A quantum dot of 16 unit cubes in four layers

Layer 1:
· · · ·
· · · ·
· · A B
· · · ·

Layer 2:
· · · ·
· C · ·
D E F ·
G H · ·

Layer 3:
· I · ·
· J · ·
K L M ·
· N O ·

Layer 4:
· · · ·
· · · ·
P · · ·
· · · ·

Layers are stacked along z, with x to the right and y up the page. Bound the lowest eigenvalue λ of the continuum −∇² in the union of A to P, with ψ = 0 on its surface. How is the kinetic energy shared between the directions?

Bounds, including the ranges in percent, are rounded outwards (lower ones down, upper ones up). Gaps and those ranges come from the printed bounds.

Enlarging the dot lowers λ, so the enclosing 4×4×4 box gives λ ≥ π²(1/16 + 1/16 + 1/16) ≥ 1.850. The ball of the same volume 16, with a radius just under 1.5632, lies lower too (Faber–Krahn), so λ ≥ π²/1.5632² ≥ 4.038. Along a wall-to-wall chord of length ℓ, the kinetic energy is at least π²/ℓ² per unit probability. Summed over the axis-parallel chords through a point, 1/ℓ² is 1/16 + 1/9 + 1/4 = 61/144 in L; 1/9 + 1/9 + 1/4 = 17/36 in D, E and M; 1/16 + 1/4 + 1/4 = 9/16 in N; 1/9 + 1/4 + 1/4 = 11/18 in H; 1/9 + 1/9 + 1 = 11/9 in F and K; 1/16 + 1/4 + 1 = 21/16 in J; and no less in A, B, C, G, I, O and P. So λ ≥ 61π²/144 ≥ 4.180.

A plane section, which costs at least its own lowest level (certified separately), can replace two of the chords. Each cube then pays for its section and for the chord normal to it.

normal | sections and their lower bounds | a cheapest cube | λ ≥
x | CEHIJLN 3.49; AFMO, DGKP 9.35; B 19.73 | E: 3.49 + π²/9 | 4.58
y | ABDEFKLMP 3.39; GHNO 8.58; CJ 12.33; I 19.73 | L: 3.39 + π²/16 | 4.00
z | IJKLMNO 4.30; CDEFGH 4.31; AB 12.33; P 19.73 | K: 4.30 + π²/9 | 5.39

The inscribed 1×3×2 box CEHJLN gives λ ≤ 49π²/36 ≤ 13.44. A better trial state mixes the normalized ground states of four boxes, each extended by zero: u₁ on CEHJLN (1×3×2, level 13.44), u₂ on DEFKLM (3×1×2, level 13.44), u₃ on DEGH (2×2×1, level 14.81) and u₄ on LMNO (2×2×1, level 14.81). Where they overlap, (∫uᵢuⱼ, ∫∇uᵢ·∇uⱼ) is (0.512, 2.40) for u₁u₂; (0.291, 1.77) for u₁u₃, u₁u₄, u₂u₃ and u₂u₄. These are rounded to the safe side, and ψ = 5u₁ + 5u₂ + 2u₃ + 2u₄ has ∫ψ² ≥ 106.88 and ∫|∇ψ|² ≤ 1052.08, so λ ≤ 9.844.

Hersch's method gives each shared face its own number p, and adds p∫ψ² over that face to the energy on one side and −p∫ψ² on the other, which changes nothing in total. Each cube then separates into intervals with these Robin coefficients at their ends (∞ at walls), and λ is at least the lowest cube's level. The table gives each interval's two coefficients and its ground state, with rounded constants and coordinates measured within the cube, and adds up the exact levels, each rounded down.

cube | x ends: ground state | y | z | level ≥
A | (∞, 3.5): sin(2.52x) | (∞, ∞): sin(πy) | (∞, −3): sinh(2.98z) | 6.34 + 9.86 − 8.91 = 7.29
B | (−3.5, ∞): sinh(3.49(1−x)) | (∞, ∞): sin(πy) | (∞, ∞): sin(πz) | −12.21 + 9.86 + 9.86 = 7.51
C | (∞, ∞): sin(πx) | (−2.3, ∞): sinh(2.25(1−y)) | (∞, 0): sin(πz/2) | 9.86 − 5.06 + 2.46 = 7.26
D | (∞, −1.3): sinh(0.978x) | (1.2, ∞): sin(2.09(1−y)) | (∞, 0.8): sin(1.96z) | −0.96 + 4.37 + 3.83 = 7.24
E | (1.3, 1.7): cos(1.54x − 0.70) | (1, 2.3): cos(1.55y − 0.57) | (∞, 0): sin(πz/2) | 2.36 + 2.40 + 2.46 = 7.22
F | (−1.7, ∞): sinh(1.55(1−x)) | (∞, ∞): sin(πy) | (3, −0.8): sinh(0.340z + 0.11) | −2.42 + 9.86 − 0.12 = 7.32
G | (∞, −1.6): sinh(1.43x) | (∞, −1.2): sinh(0.790y) | (∞, ∞): sin(πz) | −2.04 − 0.63 + 9.86 = 7.19
H | (1.6, ∞): sin(2.20(1−x)) | (∞, −1): y | (∞, 0): sin(πz/2) | 4.83 + 2.46 = 7.29
I | (∞, ∞): sin(πx) | (−3.5, ∞): sinh(3.49(1−y)) | (∞, ∞): sin(πz) | 9.86 − 12.21 + 9.86 = 7.51
J | (∞, ∞): sin(πx) | (−2.2, 3.5): sinh(2.19(1−y) + 0.73) | (0, ∞): cos(πz/2) | 9.86 − 4.79 + 2.46 = 7.53
K | (∞, −1.7): sinh(1.55x) | (∞, ∞): sin(πy) | (−0.8, 3.5): sinh(0.230(1−z) + 0.066) | −2.42 + 9.86 − 0.06 = 7.38
L | (1.7, 1.3): cos(1.54x − 0.84) | (1, 2.2): cos(1.54y − 0.58) | (0, ∞): cos(πz/2) | 2.36 + 2.36 + 2.46 = 7.18
M | (−1.3, ∞): sinh(0.978(1−x)) | (1.2, ∞): sin(2.09(1−y)) | (0.8, ∞): sin(1.96(1−z)) | −0.96 + 4.37 + 3.83 = 7.24
N | (∞, 1.6): sin(2.20x) | (∞, −1): y | (0, ∞): cos(πz/2) | 4.83 + 2.46 = 7.29
O | (−1.6, ∞): sinh(1.43(1−x)) | (∞, −1.2): sinh(0.790y) | (∞, ∞): sin(πz) | −2.04 − 0.63 + 9.86 = 7.19
P | (∞, ∞): sin(πx) | (∞, ∞): sin(πy) | (−3.5, ∞): sinh(3.49(1−z)) | 9.86 + 9.86 − 12.21 = 7.51

Hence λ ≥ 7.18, set by L, which beats the planes' 5.39. Subdividing tightens this. Each row below uses the optimal p on its grid for the lower bound, and Rayleigh–Ritz with piecewise triquadratic functions for the upper one. Graded parts grow as 1:3:5 from both ends.

parts per side | numbers p | functions | lower | upper | gap/upper | time
1 | 21 | 43 | 7.25 | 8.44 | 14% | 10 ms
2 equal | 276 | 639 | 7.46 | 8.28 | 9.9% | 50 ms
4 equal | 2640 | 6559 | 7.77 | 8.19 | 5.1% | 0.6 s
4 graded | 2640 | 6559 | 7.88 | 8.16 | 3.4% | 0.6 s
6 graded | 9396 | 23903 | 7.99 | 8.14 | 1.8% | 4.2 s

Let T be the ground state's kinetic energy along one axis. Multiplying that term by t is the same as dividing lengths along the axis by √t, and the new level is at most 8.14 + (t − 1)T.

axis | t | lower | upper | hence
x | 0.64 | 6.85 | 7.07 | T ≤ 3.59
x | 1.44 | 8.86 | 9.18 | T ≥ 1.63
y | 0.64 | 6.81 | 7.03 | T ≤ 3.70
y | 1.44 | 8.89 | 9.20 | T ≥ 1.70
z | 0.64 | 6.82 | 7.08 | T ≤ 3.67
z | 1.44 | 9.08 | 9.37 | T ≥ 2.13

With 7.99 ≤ λ ≤ 8.14, T is 20% to 45% of λ along x (the best trial state has 32.0%), 20% to 47% of λ along y (the best trial state has 33.0%) and 26% to 46% of λ along z (the best trial state has 35.0%).